Lower bounds from smaller clusters, for a negative biexciton with hole masses 1.5 and 1 and electron masses 3, 1.5 and 1

Five point charges move in continuous three-dimensional space, with H = Σ pᵢ²/2mᵢ + Σᵢ<ⱼ qᵢqⱼ/rᵢⱼ and ħ = 1. Particles 1 to 5 have charges −1, +1, −1, +1, −1 and masses 3, 1.5, 1.5, 1, 1. E is the bottom of the spectrum, at zero total momentum. Labels such as 12 name groups of particles. Bound E by splitting H.

Bounds are rounded outwards (lower ones down, upper ones up), with each ν in the sums over pairs rounded down. Gaps, and percentages of them, come from the printed numbers.

If H is split into pieces, E is at least the sum of their ground energies. An attraction −g/r with kinetic energy νk²/2, where the momentum k is conjugate to the separation, has the ground energy −g²/(2ν). An isolated pair has ν = 1/mᵢ + 1/mⱼ:
attracting pairs | g | ν | energy alone
12 | 1 | 1 | −0.5
14 | 1 | 4/3 | −0.375
23 | 1 | 4/3 | −0.375
25 | 1 | 5/3 | −0.3
34 | 1 | 5/3 | −0.3
45 | 1 | 2 | −0.25

Drop the repulsions (13, 15, 24, 35) and divide each particle's kinetic energy equally among its attractions. Rounded down, the pairs get ν₁₂ = 7/18; ν₁₄ = 0.5; ν₂₃ = 5/9; ν₂₅ = 13/18; ν₃₄ = 2/3; ν₄₅ = 5/6, so E ≥ −½[1/(7/18) + 1/0.5 + 1/(5/9) + 1/(13/18) + 1/(2/3) + 1/(5/6)] ≥ −5.2281. Better, particle 1 gives 0.61 to 12 and 0.39 to 14; 2 gives 0.62 to 12, 0.31 to 23 and 0.07 to 25; 3 gives 0.6 to 23 and 0.4 to 34; 4 gives 0.48 to 14, 0.35 to 34 and 0.17 to 45; 5 gives 0.56 to 25 and 0.44 to 45. Then ν₁₂ = ν₃₄ = 0.6166; ν₁₄ = ν₄₅ = 0.61; ν₂₃ = ν₂₅ = 0.6066, and E ≥ −½[2 × 1/0.6166 + 2 × 1/0.61 + 2 × 1/0.6066] ≥ −4.9097.

At zero total momentum p₁ can be eliminated, and any combination Σcₙpₙ with cⱼ − cᵢ = 1 (and c₁ = 0) is conjugate to the separation of i and j. A semidefinite program picks
k₁₂ = p₂ + 0.519p₃ + 0.346p₄ + 0.514p₅, ν₁₂ = 0.746
k₁₄ = 0.263p₂ + 0.412p₃ + p₄ + 0.418p₅, ν₁₄ = 0.857
k₂₃ = −0.345p₂ + 0.655p₃ + 0.141p₄ + 0.004p₅, ν₂₃ = 0.881
k₂₅ = −0.263p₂ + 0.001p₃ + 0.111p₄ + 0.737p₅, ν₂₅ = 1.014
k₃₄ = −0.104p₂ − 0.534p₃ + 0.466p₄ + 0.019p₅, ν₃₄ = 0.963
k₄₅ = 0.08p₂ − 0.011p₃ − 0.367p₄ + 0.633p₅, ν₄₅ = 1.079
To three decimals, Σνk² is 0.998p₂² + 0.999p₃² + 1.331p₄² + 1.33p₅² + 0.666p₂·p₃ + 0.665p₂·p₄ + 0.665p₂·p₅ + 0.666p₃·p₄ + 0.665p₃·p₅ + 0.664p₄·p₅, and twice the kinetic energy is p₂² + p₃² + 1.333p₄² + 1.333p₅² + 0.667p₂·p₃ + 0.667p₂·p₄ + 0.667p₂·p₅ + 0.667p₃·p₄ + 0.667p₃·p₅ + 0.667p₄·p₅. Unrounded, the latter minus the former is positive semidefinite. So E ≥ −½[1/0.746 + 1/0.857 + 1/0.881 + 1/1.014 + 1/0.963 + 1/1.079] ≥ −3.2970.

A triple can also keep part of a repulsion. Each takes a positive part of the kinetic form, which fixes its three ν (rounded here, with their shares of the isolated values; the rest of each is spent in triples that lack that pair). Its energy is at least inf (hφ)/φ for its Hamiltonian h and any φ > 0 (Barta). Here log φ is a polynomial of 255 terms in compactified distances, and Bernstein expansions verify the infimum. With optimized shares:
124: potential −0.27/r₁₂ − 0.3/r₁₄ + 0.35/r₂₄, with ν₁₂ = 0.2628 (26%), ν₁₄ = 0.3245 (24%), ν₂₄ = 0.0032 (0.19%). Its pair 12 alone would have −0.1387, and the triple is above −0.14084.
123: potential −0.39/r₁₂ − 0.47/r₂₃ + 0.53/r₁₃, with ν₁₂ = 0.3695 (37%), ν₂₃ = 0.5366 (40%), ν₁₃ = 0.0163 (1.6%). Its pair 12 alone would have −0.2058, and the triple is above −0.20803.
125: potential −0.34/r₁₂ − 0.49/r₂₅ + 0.52/r₁₅, with ν₁₂ = 0.3184 (32%), ν₂₅ = 0.6613 (40%), ν₁₅ = 0.0670 (5.0%). Its pair 25 alone would have −0.1815, and the triple is above −0.18362.
235: potential −0.24/r₂₃ − 0.29/r₂₅ + 0.45/r₃₅, with ν₂₃ = 0.2751 (21%), ν₂₅ = 0.4017 (24%), ν₃₅ = 0.0119 (0.71%). Its pair 25 alone would have −0.1047, and the triple is above −0.10491.
234: potential −0.29/r₂₃ − 0.31/r₃₄ + 0.37/r₂₄, with ν₂₃ = 0.3833 (29%), ν₃₄ = 0.4379 (26%), ν₂₄ = 0.0018 (0.11%). Its pair 23 alone would have −0.1097, and the triple is above −0.11057.
134: potential −0.36/r₁₄ − 0.4/r₃₄ + 0.47/r₁₃, with ν₁₄ = 0.4438 (33%), ν₃₄ = 0.5479 (33%), ν₁₃ = 0.0055 (0.55%). Its pair 14 alone would have −0.1460, and the triple is above −0.14696.
145: potential −0.34/r₁₄ − 0.43/r₄₅ + 0.48/r₁₅, with ν₁₄ = 0.4093 (31%), ν₄₅ = 0.6547 (33%), ν₁₅ = 0.0287 (2.2%). Its pair 45 alone would have −0.1412, and the triple is above −0.14239.
345: potential −0.29/r₃₄ − 0.33/r₄₅ + 0.55/r₃₅, with ν₃₄ = 0.3886 (23%), ν₄₅ = 0.5032 (25%), ν₃₅ = 0.0074 (0.44%). Its pair 45 alone would have −0.1082, and the triple is above −0.10846.
245: potential −0.22/r₂₅ − 0.24/r₄₅ + 0.28/r₂₄, with ν₂₅ = 0.3683 (22%), ν₄₅ = 0.4339 (22%), ν₂₄ = 0.0027 (0.16%). Its pair 45 alone would have −0.06637, and the triple is above −0.06722.
So E ≥ −0.14084 − 0.20803 − 0.18362 − 0.10491 − 0.11057 − 0.14696 − 0.14239 − 0.10846 − 0.06722 ≥ −1.2130.

From above, 300 correlated Gaussians give E ≤ −0.8088, in ball arithmetic. Relative to that energy:
pieces | E ≥ | gap | seconds
pairs, equal shares | −5.2281 | 546% | –
pairs, tuned shares | −4.9097 | 507% | –
pairs, mixed momenta | −3.2970 | 308% | 0.05
triples | −1.2130 | 50% | 190
Thus −1.2130 ≤ E ≤ −0.8088, from the row for triples. Triples close 84% of the gap that pairs leave.

The rest is uncertified. The triples' own trial energies add up to −1.2023, so up to about 2.6% of their gap comes from bounding them, and the rest from the splitting. With the repulsions dropped, the best triples would give about −3.19. In the Gaussian state the repulsion is 0.313 (13), 0.00325 (15), 0.305 (24) and 0.00325 (35), or 25% of the pairs' gap of 2.4882. Each triple's mean in that state exceeds its bound. The last column is the loss, relative to |E|, of the best splitting without that triple and its copies.
triple | mean | excess, over all copies | loss without it
124 | −0.12222 | 0.01862 | 11%
123 | −0.18131 | 0.02672 | 20%
125 | −0.16043 | 0.02319 | 15%
235 | −0.06109 | 0.04382 | 8.4%
234 | −0.08481 | 0.02576 | 8.0%
134 | −0.11071 | 0.03625 | 14%
145 | −0.08467 | 0.05772 | 11%
345 | −0.08792 | 0.02054 | 9.1%
245 | 0.08427 | 0.15149 | 5.9%

The relaxations' optimal ⟨1/r⟩, beside the Gaussian state's:
pairs | coupling | pairs' optimum | triples' optimum | Gaussians
12 | −1 | 1.34 | 0.60 | 0.865
13 | +1 | dropped | 0.062 | 0.313
14 | −1 | 1.17 | 0.47 | 0.414
15 | +1 | dropped | 0.030 | 0.00325
23 | −1 | 1.14 | 0.44 | 0.413
24 | +1 | dropped | 0.077 | 0.305
25 | −1 | 0.986 | 0.36 | 0.00325
34 | −1 | 1.04 | 0.38 | 0.544
35 | +1 | dropped | not resolved | 0.00325
45 | −1 | 0.927 | 0.32 | 0.00325